Spin conditions in density-matrix bounds: the phenoxyl radical (C₆H₅O) with C3–H2 at 1.6 Å, (7e, 7o)

The model geometry is planar C2v, with these bond lengths in Å: C1–O 1.24; C1–C2, C1–C6 1.45; C2–C3, C5–C6 1.37; C3–C4, C4–C5 1.40; C2–H1, C6–H5 1.08; C3–H2, C5–H4 1.08; C4–H3 1.08. Angles: C6–C1–C2 116°, C3–C2–C1 121°, H1–C2–C1 117°, H2–C3–C2 120°. From there C3–H2 is set to 1.6 Å, the pieces moving rigidly. H is the Coulomb Hamiltonian of 7 electrons in the 7 natural orbitals of a ²A″ CASSCF/6-31G solution, with 21 inner orbitals (19 a′, 2 a″) kept full. This finite model is defined by its integrals in double precision, and its lower bounds say nothing about the continuum.

Orbitals (Cs labels; main atomic weights):
1 (a′): σ(C2–C3); C2 2p 40%, C3 2p 32%
2 (a″): π(C2–C3, C3–C4); C3 2p 49%, C2 2p 34%
3 (a′): σ(C3–H2); H2 1s 48%, C3 2p 40%
4 (a″): nonbonding π; C4 2p 41%, C2 2p 23%, O 2p 16%
5 (a′): σ*(C3–H2); H2 1s 51%, C3 2p 32%
6 (a″): π*(C2–C3, C3–C4); C3 2p 49%, C2 2p 31%
7 (a′): σ*(C2–C3); C3 2p 30%, C2 2p 27%, C2 2s 22%

The determinant Φ with occupations |2221000⟩ and unpaired spins up lies at −304.7246 hartree. E is H's lowest doublet eigenvalue, in millihartree (mEh) from there, and −E will be called the correlation energy. How much does each way of imposing the spin tighten the lower bound, and can the bounds order the doublet and the quartet of this H?

Energy bounds are rounded outwards (lower ones down, upper ones up). The gaps and percentages that follow come from the printed numbers.

⟨H⟩ is linear in the one- and two-electron density matrices (the moments), so its minimum under conditions that every state obeys is a lower bound, here certified in interval arithmetic. The minimizing moments are called the optimum. With annihilators a, occupations n = a†a and their total N, ⟨B†B⟩ ≥ 0 for any linear combination B of monomials aa (D), a†a† (Q) or a†a (G). For aaa (T1) or a†aa (T2), the three-electron terms cancel in ⟨B†B + BB†⟩ ≥ 0. T2′ is ⟨B†B + CC†⟩ ≥ 0, where C is of type a†aa and B adds single annihilators to it.

Full CI (392 ²A″ functions) gives a state Ψ with the leading weights |2221000⟩ 0.900, |2201200⟩ 0.035, |2121010⟩ 0.025, |2021020⟩ 0.016, |1121011⟩ 0.0063, |2111110⟩ 0.0047 and occupations 1.982, 1.922, 1.917, 1.002, 0.083, 0.077, 0.018. Ψ proves E ≤ −96.995 and is numerically exact, so a lower bound's gap to that is its own slack. The lowest quartet (⁴A″, led by |2121010⟩ 0.507, |2211100⟩ 0.433) is at most 132.725 and the lowest sextet (⁶A″, led by |2111110⟩ 0.988, |0111112⟩ 0.0044) is at most 369.8.

With only ⟨X(N − 7)⟩ = 0, for X = 1 or a†a, every spin is admitted. ⟨X(S_z − 1/2)⟩ = 0 admits every S ≥ 1/2. ⟨S²⟩ = 3/4 can also be put on spin-averaged moments. One can also fix ⟨S²⟩ together with any S_z of the doublet. In the top component, S_z = 1/2, which is Ψ's and has 4 ↑ and 3 ↓ electrons, ⟨S₋S₊⟩ = 3/4 − 1/2×3/2 = 0, so ⟨XS₊⟩ = 0 as well.

Lower bounds on E, with gaps over the correlation energy (– was not run):
imposed | moments | DQG | DQG+T1 | DQG+T1+T2′ | seconds | ⟨S²⟩ at DQG
no spin | 353 | −112.14 (16%) | −101.63 (4.8%) | −97.542 (0.56%) | 0.2/0.4/2.0 | 0.60
S², averaged | 353 | −111.50 (15%) | −101.14 (4.3%) | −97.541 (0.56%) | 0.1/0.3/1.9 | 0.75
S_z = 1/2 alone | 903 | −105.28 (8.5%) | −99.19 (2.3%) | – | 0.6/1.4 | 0.75
S², S_z = 1/2, S₊ | 903 | −105.14 (8.4%) | −99.13 (2.2%) | −97.293 (0.31%) | 0.6/1.8/12 | 0.75

The top component closes 44% of the averaged DQG gap.

With S_z = 1/2 alone, the DQG optimum breaks ⟨XS₊⟩ = 0 for X = a†₄↓a₄↑.
term of XS₊ | Ψ | that optimum
a†₁↑a†₄↓a₄↑a₁↓ | 0.000 | 0.000
a†₂↑a†₄↓a₄↑a₂↓ | −0.008 | −0.009
a†₃↑a†₄↓a₄↑a₃↓ | 0.000 | 0.000
n₄↓ − n₄↑n₄↓ | 0.018 | 0.025
a†₄↓a†₅↑a₅↓a₄↑ | 0.000 | 0.000
a†₄↓a†₆↑a₆↓a₄↑ | −0.009 | −0.009
a†₄↓a†₇↑a₇↓a₄↑ | 0.000 | 0.000
sum | 0.001 (0 before rounding) | 0.007

Even in the top component, the DQG optimum violates T1, for example on orbitals 2 [π(C2–C3, C3–C4)], 3 [σ(C3–H2)], 5 [σ*(C3–H2)] and 6 [π*(C2–C3, C3–C4)]. Take B₁ = a₆↑a₃↓a₃↑ and B₂ = a₅↑a₃↑a₂↓ (braces are anticommutators).
rounded mean of | Ψ | DQG
{B₁†, B₁} = n₃↑n₃↓n₆↑ + (1−n₃↑)(1−n₃↓)(1−n₆↑) = 1 − n₃↑ − n₃↓ − n₆↑ + n₃↑n₃↓ + n₃↑n₆↑ + n₃↓n₆↑ | 0.0790 | 0.0755
{B₂†, B₂} = n₂↓n₃↑n₅↑ + (1−n₂↓)(1−n₃↑)(1−n₅↑) | 0.0026 | −0.0007
{B₁†, B₂} = −[n₃↑ + (1−n₃↑)]a†₃↓a†₆↑a₅↑a₂↓ = −a†₃↓a†₆↑a₅↑a₂↓ | −0.0117 | −0.0154
The last column's −0.0007 for B₂ is already impossible, and the cross term makes it worse. For B = B₁ + 3B₂, ⟨B†B + BB†⟩ = 0.0755 − 9×0.0007 − 6×0.0154 = −0.0232, against 0.0322 in Ψ. Alone, this 2×2 block gives E ≥ −105.06, closing 1.0% of the gap.

There too, the DQG optimum violates T2, for example on orbitals 2 [π(C2–C3, C3–C4)], 3 [σ(C3–H2)], 5 [σ*(C3–H2)] and 6 [π*(C2–C3, C3–C4)]. Take B₁ = a†₅↓a₆↑a₃↓ and B₂ = a†₅↓a₅↑a₂↓.
rounded mean of | Ψ | DQG
{B₁†, B₁} = n₃↓(1−n₅↓)n₆↑ + (1−n₃↓)n₅↓(1−n₆↑) = n₅↓ − n₃↓n₅↓ + n₃↓n₆↑ − n₅↓n₆↑ | 0.0794 | 0.0752
{B₂†, B₂} = n₂↓n₅↑(1−n₅↓) + (1−n₂↓)(1−n₅↑)n₅↓ | 0.0032 | −0.0009
{B₁†, B₂} = [(1−n₅↓) + n₅↓]a†₃↓a†₆↑a₅↑a₂↓ = a†₃↓a†₆↑a₅↑a₂↓ | 0.0117 | 0.0154
The last column's −0.0009 for B₂ is already impossible, and the cross term makes it worse. For B = B₁ − 3B₂, ⟨B†B + BB†⟩ = 0.0752 − 9×0.0009 − 6×0.0154 = −0.0253, against 0.0380 in Ψ. Alone, this 2×2 block gives E ≥ −105.11, closing 0.4% of the gap.

With averaged moments, the DQG optimum violates T1, for example on orbitals 3 [σ(C3–H2)], 4 [nonbonding π] and 5 [σ*(C3–H2)]. For B = a₅↑a₄↓a₃↑, {B†, B} = n₃↑n₄↓n₅↑ + (1−n₃↑)(1−n₄↓)(1−n₅↑) = 1 − n₃↑ − n₄↓ − n₅↑ + n₃↑n₄↓ + n₃↑n₅↑ + n₄↓n₅↑ has the mean 0.002 in the averaged Ψ, but −0.012 in that optimum.

The quartet is bounded with averaged moments and ⟨S²⟩ = 15/4. With the top component's bounds and the two trial energies, that encloses its height above the doublet.
conditions | quartet ≥ | at least | at most
DQG | 49.8 | 49.8 − (−96.995) = 146.795 | 132.725 − (−105.14) = 237.865
DQG+T1 | 71.3 | 71.3 − (−96.995) = 168.295 | 132.725 − (−99.13) = 231.855
DQG+T1+T2′ | 74.1 | 74.1 − (−96.995) = 171.095 | 132.725 − (−97.293) = 230.018
DQG proves that the doublet is the lower of the two in these orbitals, and the last rung pins the splitting to a width of 58.923, or 26% of the trial energies' difference.